Bose–Hubbard model on the chain with third neighbours at fixed chemical potential: moment bootstrap

Each site of the infinite chain with third neighbours (short bonds join i to i + 1, and long bonds i to i + 3) holds any number of bosons, n = b†b. A site has 2 short bonds and 2 long bonds.
H = −Σ_short (b_i†b_j + h.c.) − ½ Σ_long (b_i†b_j + h.c.) + (3/2) Σ n_i(n_i − 1).
Bound e, the lowest energy per site over all particle numbers.

Bounds and proved ranges are rounded outwards (lower ends down, upper ends up). Gaps come from the rounded bounds.

For a first lower bound, dropping (b_i − b_j)†(b_i − b_j) ≥ 0 from every bond leaves (3/2)n(n − 1) − 3n on each site. For n = 0, 1, 2, … this convex function starts 0, −3, −3, 0, so e ≥ −3.

Trial states give the upper bounds −1.9569 from a mean-field product with ⟨n⟩ = 1.24 and |⟨b⟩| = 1.06; −1.9945 from a product of clusters of 4 sites; −2.0261, −2.0402, −2.0442 and −2.0447 from matrix-product states of bond dimension 2, 4, 8 and 12.

The bootstrap works with the moments of a large periodic lattice's ground state, which stays a ground state when averaged over the space group, complex conjugation and the global phase. Let 1 be a neighbour of site 0 across a short bond and 2 be a neighbour across a long bond, and average over the choices. Then
e = (3/2)⟨b†²b²⟩ − 2⟨b₀†b₁⟩ − ⟨b₀†b₂⟩.
Minimizing this under constraints that the ground state obeys gives a lower bound. For any operators O, the matrix ⟨O†O′⟩ is positive (positivity), and ⟨[H, O]⟩ = 0 (stationarity). As no O can lower the energy, the matrix G(O, O′) = ½⟨O†[H, O′] + O′†[H, O]⟩ is positive too (stability). For example,
G(b, b) = −3⟨b†²b²⟩ + 2⟨b₀†b₁⟩ + ⟨b₀†b₂⟩
G(b†, b†) = 6⟨n⟩ + 3⟨b†²b²⟩ − 2⟨b₀†b₁⟩ − ⟨b₀†b₂⟩
G(n, n) = 2⟨b₀†b₁⟩ + ⟨b₀†b₂⟩
G(b², b²) = −3⟨b†²b²⟩ − 6⟨b†³b³⟩ + 4⟨b₀†²b₀b₁⟩ + 2⟨b₀†²b₀b₂⟩
G(b†b², b†b²) = −3⟨b†²b²⟩ − 9⟨b†³b³⟩ − 3⟨b†⁴b⁴⟩ + 4⟨b₀†²b₀b₁⟩ + 2⟨b₀†²b₀b₂⟩ + 2⟨b₀†³b₀²b₁⟩ + ⟨b₀†³b₀²b₂⟩
G(b†², b†²) = 6 + 48⟨n⟩ + 39⟨b†²b²⟩ + 6⟨b†³b³⟩ − 8⟨b₀†b₁⟩ − 4⟨b₀†b₂⟩ − 4⟨b₀†²b₀b₁⟩ − 2⟨b₀†²b₀b₂⟩
G(b, b†b²) = −3⟨b†²b²⟩ − 3⟨b†³b³⟩ + 2⟨b₀†²b₀b₁⟩ + ⟨b₀†²b₀b₂⟩

The first rung is positivity for the operators 1, b₀², b₀³, and b, b† and n on site 0 and its 4 neighbours. Later rungs add stationarity and stability, which grow with the moments in use, and these groups of operators with their adjoints (not counting any that the first rung has):
hops (8 operators): b_i†b_j, n_j on bonds at site 0
far (48 operators): b within five steps
two-step (24 operators): b_i†b_k for two-step paths that contain site 0
cubics (42 operators): b_i, n_i b_i, n_i b_j, b_i†b_j² on the hops' bonds
pairs (17 operators): b_i², b_i b_j there
quartics (25 operators): b_i†²b_i², b_i†²b_i b_j, n_i n_j there
integers: ⟨O†(n₀ − m)(n₀ − m − 1)O′⟩ is positive, for m = 0…3 and O of degree 2 or less
Each dual certificate is checked in interval arithmetic. Its residual is controlled by a priori bounds ⟨b†ᵏbᵏ⟩ ≤ 2.0, 2.0, 2.9, 4.4, … for k = 1, 2, …, which follow from G(bᵏ, bᵏ) ≥ 0.

Each row keeps the earlier constraints. Where there was a choice, the first column shows the gap that each candidate would leave, and the best was taken. Gaps to −2.0447 are relative to the size of the best trial state's hopping energy, which is 3.47.
gap if added | added | moments | largest matrix | e ≥ | gap | seconds (other candidates excluded)
– | first rung | 13 | 6 | −3.3751 | 38% | 0.03
– | stationarity and stability | 21 | 6 | −3.3751 | 38% | 0.03
hops 7.1%, far 38%, two-step 17%, cubics 10%, pairs 38%, quartics 31%, integers 28% | hops | 121 | 14 | −2.2923 | 7.1% | 0.09
far 7.0%, two-step 4.6%, cubics 4.2%, pairs 5.7%, quartics 3.9%, integers 7.1% | quartics | 295 | 39 | −2.1816 | 3.9% | 0.2
far 3.9%, two-step 2.0%, cubics 3.4%, pairs 3.9%, integers 3.7% | two-step | 643 | 63 | −2.1140 | 2.0% | 1
far 1.8%, cubics 1.7%, pairs 1.9%, integers 2.0% | cubics | 965 | 63 | −2.1040 | 1.7% | 3
far 1.0%, pairs 1.7%, integers 1.7% | far | 1623 | 63 | −2.0795 | 1.0% | 11
pairs 1.0%, integers 1.0% | pairs | 1623 | 63 | −2.0795 | 1.0% | 11
– | integers | 1653 | 63 | −2.0793 | 1.0% | 14
The last rung has 202 stationarity equations. Its gap is 4.2%* without quartics, 3.3% without stability, 1.8% without two-step, 1.7% without cubics, 1.7% without far, 1.5% without hops, 1.1% without stationarity and still 1.0% without integers or without pairs. An asterisk means that the solver stalled short of the optimum, and the entry is the best that was certified with those constraints or some of them.

Some optimal moments of the first and last rungs follow. They are uncertified, and quantities at an optimum use their unrounded values. Extremizing a moment on the last rung, with the energy held below the best trial state's, proves a range for it. A dash marks a first-rung moment that isn't in e, or a range that wasn't calculated.
moment | first rung | last rung | proved range
⟨n⟩ | 1.50 | 1.26 | 1.19 to 1.33
⟨b†²b²⟩ | 0.75 | 0.94 | 0.82 to 1.07
⟨b₀†b₁⟩ | 1.50 | 1.17 | 1.10 to 1.24
⟨b₀†b₂⟩ | 1.500 | 1.143 | –
⟨n₀n₁⟩ | – | 1.470 | –
⟨b†³b³⟩ | – | 0.399 | –
At the last optimum, G(b, b†b²)² ≤ G(b, b) G(b†b², b†b²) reads 0.671² ≤ 0.671 × 1.82. The density is strictly between 1 and 2, which excludes a Mott insulator of integer filling. Maximizing e under the same constraints, with no trial state, gives e ≤ −0.3577. In all, −2.0793 ≤ e ≤ −2.0447. Fitted to the last rung's moments, the operator A ≈ b₀ + 0.46n₀b₀ − 0.44 Σ_short b_j − 0.24 Σ_long b_j + 0.024n₀ Σ_short b_j + 0.014n₀ Σ_long b_j − 0.051 Σ_short n_j b_j − 0.037 Σ_long n_j b_j has ⟨A†A⟩ = 0.0016 before rounding, against 1.3 for its first term alone, so its square is a nearly tight constraint.

With stationarity, stability, hops, quartics and two-step added, at other chemical potentials:
coefficient of Σ n | e ≥ | trial state's e | ⟨n⟩
3/2 | −0.622 | −0.570 | 0.51 to 0.83
3/4 | −1.265 | −1.203 | 0.78 to 1.11
−3/4 | −3.166 | −3.087 | 1.29 to 1.65
−3/2 | −4.416 | −4.327 | 1.54 to 1.92